Choosing N-representability conditions beyond P, Q and G: 8 electrons in 7 orbitals of the molecule O=[AsH] with its O–As bond stretched to 2.85 Å

The molecule AsHO (SMILES O=[AsH]), with its O–As bond stretched from 1.58 to 2.85 Å. It lies in the xy plane. Bond lengths in Å: As–H 1.57. We keep 8 electrons in 7 localized RHF/def2-SVP orbitals, and freeze the other 34. Filled in the mean field: 1 = s(As), 2 = σ(As–H), 3 = p(O), 4 = p(As). Empty: 5 = pz(As), 6 = p′(O), 7 = σ*(As–H).

H = Σ h_pq E_pq + ½ Σ (pq|rs)(E_pq E_rs − δ_qr E_ps), where E_pq = a_p†a_q + b_p†b_q, and a and b annihilate up and down electrons. Our bounds are for this finite model, defined by these rounded integrals, with h_pq = h_qp, (pq|rs) = (qp|rs) = (rs|pq) and all others zero. Repulsion integrals under 5 were replaced by their mean field. All energies are in millihartree.
h11 = −2800, h22 = −2675, h33 = −2462, h44 = −2441, h55 = −2361, h66 = −2484, h77 = −2119, h12 = −195, h13 = 4, h14 = −89, h16 = −33, h17 = −98, h23 = −6, h24 = −1, h26 = −27, h27 = −129, h34 = −2, h37 = 8, h46 = 47, h67 = −16
(11|11) = 468, (11|22) = 309, (11|33) = 191, (11|44) = 376, (11|55) = 389, (11|66) = 218, (11|77) = 336, (22|22) = 558, (22|33) = 160, (22|44) = 311, (22|55) = 321, (22|66) = 179, (22|77) = 481, (33|33) = 794, (33|44) = 231, (33|55) = 176, (33|66) = 682, (33|77) = 165, (44|44) = 367, (44|55) = 332, (44|66) = 258, (44|77) = 312, (55|55) = 388, (55|66) = 197, (55|77) = 322, (66|66) = 725, (66|77) = 184, (77|77) = 462
(12|12) = 18, (14|14) = 76, (15|15) = 78, (16|16) = 11, (17|17) = 44, (24|24) = 17, (25|25) = 17, (27|27) = 122, (36|36) = 37, (45|45) = 21, (46|46) = 52, (47|47) = 16, (57|57) = 18
(11|12) = −5, (11|14) = −6, (11|16) = 26, (11|17) = −22, (11|27) = 67, (11|46) = 52, (22|12) = 37, (22|16) = 12, (22|17) = 63, (22|26) = −5, (22|27) = −82, (22|37) = 5, (22|46) = 45, (22|67) = 8, (33|14) = 48, (33|16) = −27, (33|17) = −5, (33|26) = 16, (33|27) = 13, (33|37) = −18, (33|46) = −131, (44|12) = 14, (44|16) = 11, (44|17) = 13, (44|27) = 45, (44|46) = 34, (55|12) = 15, (55|14) = −5, (55|16) = 19, (55|17) = 14, (55|27) = 48, (55|46) = 45, (66|14) = 50, (66|16) = −27, (66|26) = 17, (66|27) = 18, (66|37) = −14, (66|46) = −134, (66|47) = 5, (77|12) = 17, (77|16) = 15, (77|17) = 37, (77|26) = −5, (77|27) = −72, (77|37) = 5, (77|46) = 43, (77|67) = 5
(12|17) = 26, (12|27) = 9, (12|46) = 5, (14|16) = 18, (14|24) = 14, (14|26) = 7, (14|46) = −14, (14|47) = 14, (14|67) = 5, (15|25) = 15, (15|56) = 7, (15|57) = 15, (16|27) = 5, (16|46) = 13, (17|27) = −14, (17|46) = 6, (17|67) = 5, (24|26) = 5, (24|47) = 14, (24|67) = 5, (25|57) = 15, (26|46) = −5, (26|47) = 5, (27|46) = 9, (34|36) = −10, (45|56) = 6, (47|67) = 5

How cheaply can we bound the energy E of the lowest singlet to within 0.7? The variational 2-RDM (two-electron reduced density matrix) lower bound, or bootstrap, is a semidefinite program. Its unknowns are the one- and two-body moments (expectation values), and it minimizes ⟨H⟩ under conditions that the true state meets. The moments that it finds, the minimizer, need not be those of any state. They can be taken real, and averaged over spin rotations and the changes of orbitals' signs that leave H unchanged. We start with the sum rules ⟨N⟩ = 8, ⟨E_pq N⟩ = 8⟨E_pq⟩ and ⟨S²⟩ = 0, and with ⟨O†O⟩ ≥ 0 for every O that removes two electrons (the P condition), adds two (Q) or moves one (G). At each step we try further conditions, going on to larger ones, up to a limit, if none gains much. We shortlist them by their results, and from that list keep the cheapest that meets the target, or else the cheapest that gains at least two thirds as much as the best.

For orbital 1, say, α1 = a1†a1, β1 = b1†b1, α1′ = 1 − α1, n1 = E11, m1 = 2 − n1, q1 = n1 − 1, S1 is its spin, and z1, s1 and d1 project on zero, single and double occupation. A configuration lists the number of electrons in each orbital. The upper bound comes from a truncated configuration-interaction (CI) trial state, here multireference CISD (up to two electrons moved from 2211110 or 2212100), at −12663.72. Its main configurations, with their weights rounded down, are 2211110 77.9%, 2212100 19.1%, 2011112 1.0%, 2210120 0.69%, 2111111 0.37%, 2012102 0.25%. We build several such states with the help of full CI, which is affordable here, and pick one with a small error. Full CI also guides the search, by showing how much is left to gain. Numbers are computed in floating point unless they are called proved. Proved bounds are rounded outwards. Unproved energies and gains can be off by 1 in their last digit, as we round them so that they add up. Working uses the printed numbers, an expectation value given without working uses the unrounded moments, and a 0 may be a small number rounded.

Step 1. P, Q and G give −12674.14, which leaves a gap of 10.42. We show a few of the moments, rounded, in units of 10⁻⁴. We mostly pick ones that differ a lot from the trial state's, or that a test below depends on.
moment | meaning | trial state | minimizer
s4 | p(As) singly occupied | 7967 | 8250
m2n7 | holes in σ(As–H) times electrons in σ*(As–H) | 602 | 759
q3q4 | excess electrons in p(O) times excess electrons in p(As) | 1 | −331
S4·S6 | spin correlation of p(As) and p′(O) | −4098 | −5148
S5·S6 | spin correlation of pz(As) and p′(O) | −3841 | −2922
E64 | an electron from p(As) to p′(O) | −3960 | −4395
E64q3 | an electron from p(As) to p′(O), times excess electrons in p(O) | −1 | 891
Against the trial state, the minimizer changes the terms of H that move no electrons by +32.3. Among the others, it saves most on moving an electron from p(As) to p′(O) (−29.2).

Erdahl's T1 condition is ⟨O†O + OO†⟩ ≥ 0 for any sum O of products of three annihilators. The three-body terms cancel. T2 is like T1, but for products of a creator followed by two annihilators. The negative eigenvalues of the whole T1 matrix, over spin orbitals, add up to −5156 in those units, with most weight on products of the orbitals 334 (11%), 556 (9%), 247 (7%) and 346 (6%). Those of T2 add up to −25838, led by 5†34 (6%), 3†56 (5%), 3†45 (3%) and 5†36 (3%).

To find the numbered tests, we scan thousands of simple inequalities at the minimizer, and pick a few that it breaks, favouring short ones with a large estimated gain.

(1) This tests the amplitude for moving an electron from p(As) to p′(O) with the T1 operators u = a3b3a4 and v = a3b3a6, writing (u,v) for ⟨u†v + vu†⟩.
(u,u) = ⟨α3β3α4 + α3′β3′α4′⟩ = ⟨½ − ½ s3 + ½ q3q4⟩ = 5000 − ½(9799) + ½(−331) = −65, which is already impossible
(v,v) = ⟨α3β3α6 + α3′β3′α6′⟩ = ⟨½ − ½ s3 + ½ q3q6⟩ = 5000 − ½(9799) + ½(308) = 254.5
(u,v) = ⟨−a6†a4 + a6†a4α3 + a6†a4β3⟩ = ⟨½ E64q3⟩ = ½(891) = 445.5
For O = u − v, (O,O) = −65 + 254.5 − 2(445.5) = −701.5, which is impossible. The trial state gives 5.6.

(2) X = q3 + q4, the electrons in p(O) and p(As) less 2, takes integer values, so X² ≥ X.
⟨X⟩ = ⟨q3 + q4⟩ = 191 + 1654 = 1845
⟨X²⟩ = ⟨2 − s3 − s4 + 2 q3q4⟩ = 20000 − 9799 − 8250 + 2(−331) = 1289
⟨½X(X − 1)⟩ = ½(1289) − ½(1845) = −278, which is impossible. The trial state gives 74. Mixing in 278/352 ≈ 79% of the trial state would repair it, so alone it can close at most that much of the gap.

(3) An odd number of electrons in σ(As–H), pz(As) and σ*(As–H) leaves a net spin. With Y = m2 + q5 − n7 and T = S2 + S5 − S7, Y + 2Tz is odd, so its square is at least 1, and averaging over rotations gives 3Y² + 4T² ≥ 3.
⟨Y²⟩ = ⟨1 + m2 + n7 + 2 z2 − s5 + 2 d7 + 2 m2q5 − 2 m2n7 − 2 q5n7⟩ = 10000 + 422 + 414 + 2(170) − 9804 + 2(203) + 2(1) − 2(759) − 2(31) = 200
⟨T²⟩ = ⟨¾ s2 + ¾ s5 + ¾ s7 + 2 S2·S5 − 2 S2·S7 − 2 S5·S7⟩ = ¾(82) + ¾(9804) + ¾(8) + 2(−108) − 2(9) − 2(17) = 7152.5
⟨3Y² + 4T² − 3⟩ = 3(200) + 4(7152.5) − 30000 = −790, which is impossible. The trial state gives 547. So alone it can close at most 790/1337 ≈ 59% of the gap.

Braces limit O to some orbitals. Three sets in braces give the orbitals for each of O's three factors. Doublet or quartet limits O to that spin. We can ask that a few orbitals have a positive reduced density matrix, with only the electron numbers and spins that the other orbitals can complete. Its higher moments are new unknowns, shared with any other condition on those orbitals.
A condition's cost is its number of Lagrange multipliers: one for an equation or inequality, and r(r + 1)/2 for each spin block with r rows, which makes 3724 for P, Q and G. Its least eigenvalue is that of its matrix at the current minimizer, in the moments' units, with a row for each distinct product of operators. Its gain is the rise in the bound when we add it and solve again. A density matrix has a row for each allowed state. Higher moments are chosen to make the least eigenvalue as large as possible, even where kept conditions share them.
To search for good orbitals for a type of condition, we estimate the gains of many choices, solve with up to three of the most promising, and list the best. Other candidates may just take the orbitals of a numbered test. In all we solve with 14 conditions, and list 9.
condition | cost | least eigenvalue | gain
(2) alone | 1 | – | 0.20
(3) alone | 1 | – | 0.08
quartet T2 on {4,5}†{3,5,6}{4,5,6} | 78 | −386 | 1.61
density matrix of {3,4,6} | 105 | −35 | 4.50
density matrix of {2,5,7} | 105 | −6.9 | 0.49
T2 on {4,5,6}†{3}{3,4,6} | 141 | −374 | 1.78
T1 on {4,6}{3,4,6}{3,6,7} | 146 | −422 | 2.65
T1 on {3,4,6,7} | 220 | −423 | 2.69
density matrices of {1,2,7}, {3,4,6} and {4,5,6} | 315 | −36 | 5.86
We keep the density matrix of {3,4,6}, and the gap falls to 5.92.

Step 2.
moment | meaning | trial state | minimizer
d7 | σ*(As–H) doubly occupied | 156 | 199
q5 | excess electrons in pz(As) | 0 | 66
s5 | pz(As) singly occupied | 10000 | 9902
S6·S7 | spin correlation of p′(O) and σ*(As–H) | −11 | −24
E72² | a pair from σ(As–H) to σ*(As–H) | −2265 | −2455

The negative eigenvalues of T1 add up to −2958, led by 247 (13%), 267 (9%), 356 (7%) and 257 (6%). Those of T2 add up to −14136, led by 7†67 (4%), 7†47 (4%), 3†27 (4%) and 6†27 (4%).

(4) The spin of σ*(As–H) can't pair fully with p(O) and p′(O) at once. They have spin j ≤ 1, and its product with a spin ½ is at least −(j + 1)/2. So S7·(S3 + S6) ≥ −s7.
⟨s7 + S3·S7 + S6·S7⟩ = 8 + (−22) + (−24) = −38, which is impossible. The trial state gives 33.

(5) The spin of σ(As–H) can couple to σ*(As–H) only while that holds one electron, and S2·S7 is −¾ in a singlet and ¼ in a triplet. So S2·S7 ≤ ¼ s7.
⟨¼ s7 − S2·S7⟩ = ¼(8) − 10 = −8, which is impossible. The trial state gives 3.8.

We solve with 14 conditions, and list 7.
condition | cost | least eigenvalue | gain
T1 on {1,2,7} | 37 | −32 | 0.89
(5) for every choice of orbitals | 42 | – | 0.15
(4) for every choice of orbitals | 105 | – | 0.10
density matrix of {3,6,7} | 105 | −5.3 | 0.96
doublet T2 on {7}†{2,7}{2,4,5,6} | 120 | −68 | 0.49
T2 on {2,7}†{4,6}{2,3,7} | 378 | −95 | 1.42
quartet T2 on {2,3,4,6,7}†{3,6,7}{4,6,7} | 465 | −94 | 1.03
We keep the density matrix of {3,6,7}, and the gap falls to 4.96.

Step 3.
moment | meaning | trial state | minimizer
s5 | pz(As) singly occupied | 10000 | 9899
m1n7 | holes in s(As) times electrons in σ*(As–H) | 72 | 197
m2n7 | holes in σ(As–H) times electrons in σ*(As–H) | 602 | 692
S2·S6 | spin correlation of σ(As–H) and p′(O) | −15 | −71
E71² | a pair from s(As) to σ*(As–H) | −585 | −1088

The negative eigenvalues of T1 add up to −2127, led by 247 (10%), 267 (9%), 257 (8%) and 237 (6%). Those of T2 add up to −9890, led by 6†27 (4%), 7†47 (3%), 5†35 (3%) and 7†67 (3%).

(6) This tests the amplitude for moving a pair from s(As) to σ(As–H) with the T1 operators u = a2b2a7, v = a1b1a7, w = a1b2a7 and x = b1a2a7.
(u,u) = ⟨α2β2α7 + α2′β2′α7′⟩ = ⟨½ n7 + z2 − ½ m2n7⟩ = −4, which is already impossible
(v,v) = ⟨α1β1α7 + α1′β1′α7′⟩ = ⟨½ n7 + z1 − ½ m1n7⟩ = 149
(w,w) = ⟨α1β2α7 + α1′β2′α7′⟩ = ⟨½ n7 + ¼ m1m2 − ¼ m1n7 − ¼ m2n7 − ⅓ S1·S2 + ⅓ S1·S7 − ⅓ S2·S7⟩ = −7, which is already impossible
(x,x) = ⟨β1α2α7 + β1′α2′α7′⟩ = ⟨½ n7 + ¼ m1m2 − ¼ m1n7 − ¼ m2n7 − ⅓ S1·S2 − ⅓ S1·S7 + ⅓ S2·S7⟩ = −1, which is already impossible
(u,v) = ⟨a2†b2†b1a1⟩ = ⟨½ E21²⟩ = 59
(u,w) = ⟨−a2†a1β2′ + a2†a1α7⟩ = ⟨−½ m2E21 + ⅙ E21n7 − ⅙ E71E27⟩ = −1
(u,x) = ⟨b2†b1α2′ − b2†b1α7⟩ = ⟨½ m2E21 − ⅓ E21n7 − ⅙ E71E27⟩ = 4
(v,w) = ⟨−b2†b1α1′ + b2†b1α7⟩ = ⟨−½ E21m1 + ⅓ E21n7 + ⅙ E71E27⟩ = 22
(v,x) = ⟨a2†a1β1′ − a2†a1α7⟩ = ⟨½ E21m1 − ⅙ E21n7 + ⅙ E71E27⟩ = −25
(w,x) = ⟨−a1†b2†b1a2⟩ = ⟨⅔ S1·S2⟩ = 1
For O = 2u − v + w − x, (O,O) = 4(−4) + 149 + (−7) + (−1) − 4(59) + 4(−1) − 4(4) − 2(22) + 2(−25) − 2(1) = −227, which is impossible. The trial state gives 55.

T2′ extends T2 by letting each of its two squares add its own single annihilators, on any of the same orbitals, to O.
We solve with 12 conditions, and list 6.
condition | cost | least eigenvalue | gain
T1 on {1,2,7} | 37 | −33 | 0.92
doublet T2 on {2,7}†{7}{3,4,5,6} | 136 | −39 | 0.47
(6) for every choice of orbitals | 210 | – | 0.39
T2 on {2,7}†{4,6}{2,3,7} | 378 | −65 | 0.72
T1 on {6,7}{1,2,4}{1,2,4,6} | 423 | −57 | 1.05
T2′ on {2,6,7}†{7}{1,4,6} | 451 | −42 | 0.47
We keep T1 on {1,2,7}, and the gap falls to 4.04.

Step 4.
moment | meaning | trial state | minimizer
q5 | excess electrons in pz(As) | 0 | 50
s4 | p(As) singly occupied | 7967 | 7929
s5 | pz(As) singly occupied | 10000 | 9917
S4·S5 | spin correlation of p(As) and pz(As) | 1986 | 1994
E61 | an electron from s(As) to p′(O) | 26 | −8
Against the trial state, the minimizer changes the terms of H that move no electrons by +5.9. Among the others, it saves most on moving an electron from s(As) to p′(O) (−2.0), then a pair from s(As) to σ*(As–H) (−1.2), then an electron from σ(As–H) to σ*(As–H) (−1.2).

The negative eigenvalues of T1 add up to −2251, led by 247 (12%), 267 (8%), 257 (8%) and 456 (6%). Those of T2 add up to −10016, led by 6†27 (4%), 5†35 (3%), 4†27 (3%) and 7†47 (3%).

(7) The spin of pz(As) can couple to p(As) only while that holds one electron. So S4·S5 ≤ ¼ s4.
⟨¼ s4 − S4·S5⟩ = ¼(7929) − 1994 = −11.75, which is impossible. The trial state gives 5.4.

We solve with 30 conditions, and list 12. From a long list like this one we also drop some at random, but never the best of all.
condition | cost | least eigenvalue | gain
density matrix of {4,5} | 15 | −5.7 | 0.01
(7) for every choice of orbitals | 42 | – | 0.01
quartet T2 on {4,7}†{2,4,7}{3,4,7} | 78 | −15 | 0.12
T2 on {2,7}†{7}{2,4,6} | 99 | −48 | 0.21
T1 on {6,7}{1,2,4}{1,2,4,6} | 423 | −79 | 0.48
doublet T2 on {4,6,7}†{2,7}{1,2,6} | 561 | −78 | 0.49
T1 on {1,2,4,6,7} | 875 | −91 | 0.92
T2 on {2,6,7}†{2,6,7}{4,6,7} | 1074 | −73 | 0.56
T1 on {1,2,4,6}{1,2,4,6}{2,3,6,7} | 1411 | −92 | 0.95
density matrices of {1,2,6,7} and {2,4,6,7} | 1804 | −2.1 | 1.80
T1 on {1,2,4,5,6,7} | 2695 | −92 | 1.48
T2′ on {2,4,6,7}†{6,7}{1,2,4,6,7} | 3181 | −75 | 0.89
We keep the density matrices of {1,2,6,7} and {2,4,6,7}, and the gap falls to 2.24.

Step 5.
moment | meaning | trial state | minimizer
s5 | pz(As) singly occupied | 10000 | 9962
S5·S7 | spin correlation of pz(As) and σ*(As–H) | −16 | 9
E61 | an electron from s(As) to p′(O) | 26 | 12
E41E64 | electrons from s(As) to p(As) and from p(As) to p′(O) | 17 | 252
E51E65 | electrons from s(As) to pz(As) and from pz(As) to p′(O) | −283 | −490

The negative eigenvalues of T1 add up to −1054, led by 267 (10%), 257 (9%), 346 (9%) and 237 (8%). Those of T2 add up to −4637, led by 3†27 (5%), 5†35 (4%), 4†27 (4%) and 2†23 (3%).

(8) This tests the amplitude for moving an electron from s(As) to p′(O) with the T1 operators u = a4b5a6, v = b4a5a6, w = a1a4b5 and x = b1a4a5.
(u,u) = ⟨α4β5α6 + α4′β5′α6′⟩ = ⟨¼ + ¼ q4q5 + ¼ q4q6 + ¼ q5q6 − ⅓ S4·S5 + ⅓ S4·S6 − ⅓ S5·S6⟩ = 1199
(v,v) = ⟨β4α5α6 + β4′α5′α6′⟩ = ⟨¼ + ¼ q4q5 + ¼ q4q6 + ¼ q5q6 − ⅓ S4·S5 − ⅓ S4·S6 + ⅓ S5·S6⟩ = 1452
(w,w) = ⟨α1α4β5 + α1′α4′β5′⟩ = ⟨¼ + ¼ q4 + ¼ q5 − ¼ m1q4 − ¼ m1q5 + ¼ q4q5 + ⅓ S1·S4 − ⅓ S1·S5 − ⅓ S4·S5⟩ = 2301
(x,x) = ⟨β1α4α5 + β1′α4′α5′⟩ = ⟨¼ + ¼ q4 + ¼ q5 − ¼ m1q4 − ¼ m1q5 + ¼ q4q5 − ⅓ S1·S4 − ⅓ S1·S5 + ⅓ S4·S5⟩ = 3630
(u,v) = ⟨−a4†b5†b4a5⟩ = ⟨⅔ S4·S5⟩ = 1328
(u,w) = ⟨−a6†a1 + a6†a1α4 + a6†a1β5⟩ = ⟨⅙ E61q4 + ⅓ E61q5 − ⅙ E41E64 + ⅙ E51E65⟩ = −144
(u,x) = ⟨−a6†b5†b1a5⟩ = ⟨−⅙ E61 − ⅙ E61q5 − ⅓ E51E65⟩ = 162
(v,w) = 0
(v,x) = ⟨−a6†b4†b1a4⟩ = ⟨−⅙ E61 − ⅙ E61q4 − ⅓ E41E64⟩ = −66
(w,x) = ⟨−a1†b5†b1a5⟩ = ⟨⅔ S1·S5⟩ = −7
For O = 15u − 14v + w − x, (O,O) = 225(1199) + 196(1452) + 2301 + 3630 − 420(1328) + 30(−144) − 30(162) − 28(0) + 28(−66) − 2(−7) = −8476, which is impossible. The trial state gives 4025.

We solve with 9 conditions, and list 6.
condition | cost | least eigenvalue | gain
T1 on {1,4,5,6} | 220 | −28 | 0.10
T1 on {1,3,4,5,6} | 875 | −33 | 0.20
quartet T2 on {1,2,3,4,5,6,7}†{2,4,5,7}{3,4,5,7} | 2485 | −42 | 0.15
T1 on {5,6,7}{1,3,4,7}{2,4,5,6,7} | 2934 | −33 | 0.26
quartet T2 on {1,2,3,4,6,7}†{2,3,4,7}{1,3,4,6,7} | 3570 | −43 | 0.41
all of T1 | 6958 | −56 | 0.84
We keep all of T1, and the gap falls to 1.40.

Step 6.
moment | meaning | trial state | minimizer
m1 | holes in s(As) | 53 | 72
s3 | p(O) singly occupied | 9995 | 9975
s5 | pz(As) singly occupied | 10000 | 9987
E61 | an electron from s(As) to p′(O) | 26 | 30
E71² | a pair from s(As) to σ*(As–H) | −585 | −751

The whole T1 matrix has hardly any negative part. The negative eigenvalues of T2 add up to −508, led by 1†14 (9%), 1†15 (6%), 1†16 (5%) and 7†37 (4%).

We solve with 10 conditions, and list 6.
condition | cost | least eigenvalue | gain
density matrices of {1,2,3}, {1,2,4}, {1,2,5} and {1,4,6} | 420 | −0.57 | 0.12
T1 on {1,2,3,4,5} | 875 | 0.71 | 0.00
density matrix of {1,3,4,6} | 902 | −0.45 | 0.27
doublet T2 on {1,2,4,6,7}†{1,2,4,6}{1,2,6,7} | 6670 | −12 | 0.24
quartet T2 on {1,2,3,4,6,7}†{1,3,4,5,6,7}{2,3,4,5,6,7} | 8001 | −7.8 | 0.10
T2′ on {1,2,4,6,7} | 10455 | −26 | 0.40
We keep the density matrix of {1,3,4,6}, and the gap falls to 1.13.

In one more step we solve with 1 condition, but the one that we would keep narrows the gap by only 3%. We stop without it.

These six additions cost 9911, and fall short of the target. Leaving out each addition in turn would lose 0.00, 0.08, 0.00, 0.55, 0.60 and 0.27. For comparison, P, Q and G would leave 3.86 with all of T1 at a cost of 6958, or 0.85 with all of T2′ at a cost of 74781.

For the conditions that we kept, the Lagrange multipliers write H as a constant plus terms with nonnegative expectation values (a sum-of-squares certificate, too long to print). Rounding them and the trial state, checking in exact arithmetic and rounding the result outwards proves −12664.85 ≤ E ≤ −12663.72.
Evaluating the certificate in the trial state shows where the remaining gap is, rounded so as to add up: 0.19 in Q, 0.26 in G, 0.04 in the density matrix of {3,6,7}, 0.25 in the density matrices of {1,2,6,7} and {2,4,6,7}, 0.28 in all of T1 and 0.11 in the density matrix of {1,3,4,6}. The other conditions have under 0.01 each. Full CI gives −12663.92, so 0.20 of the gap is the trial state's own error.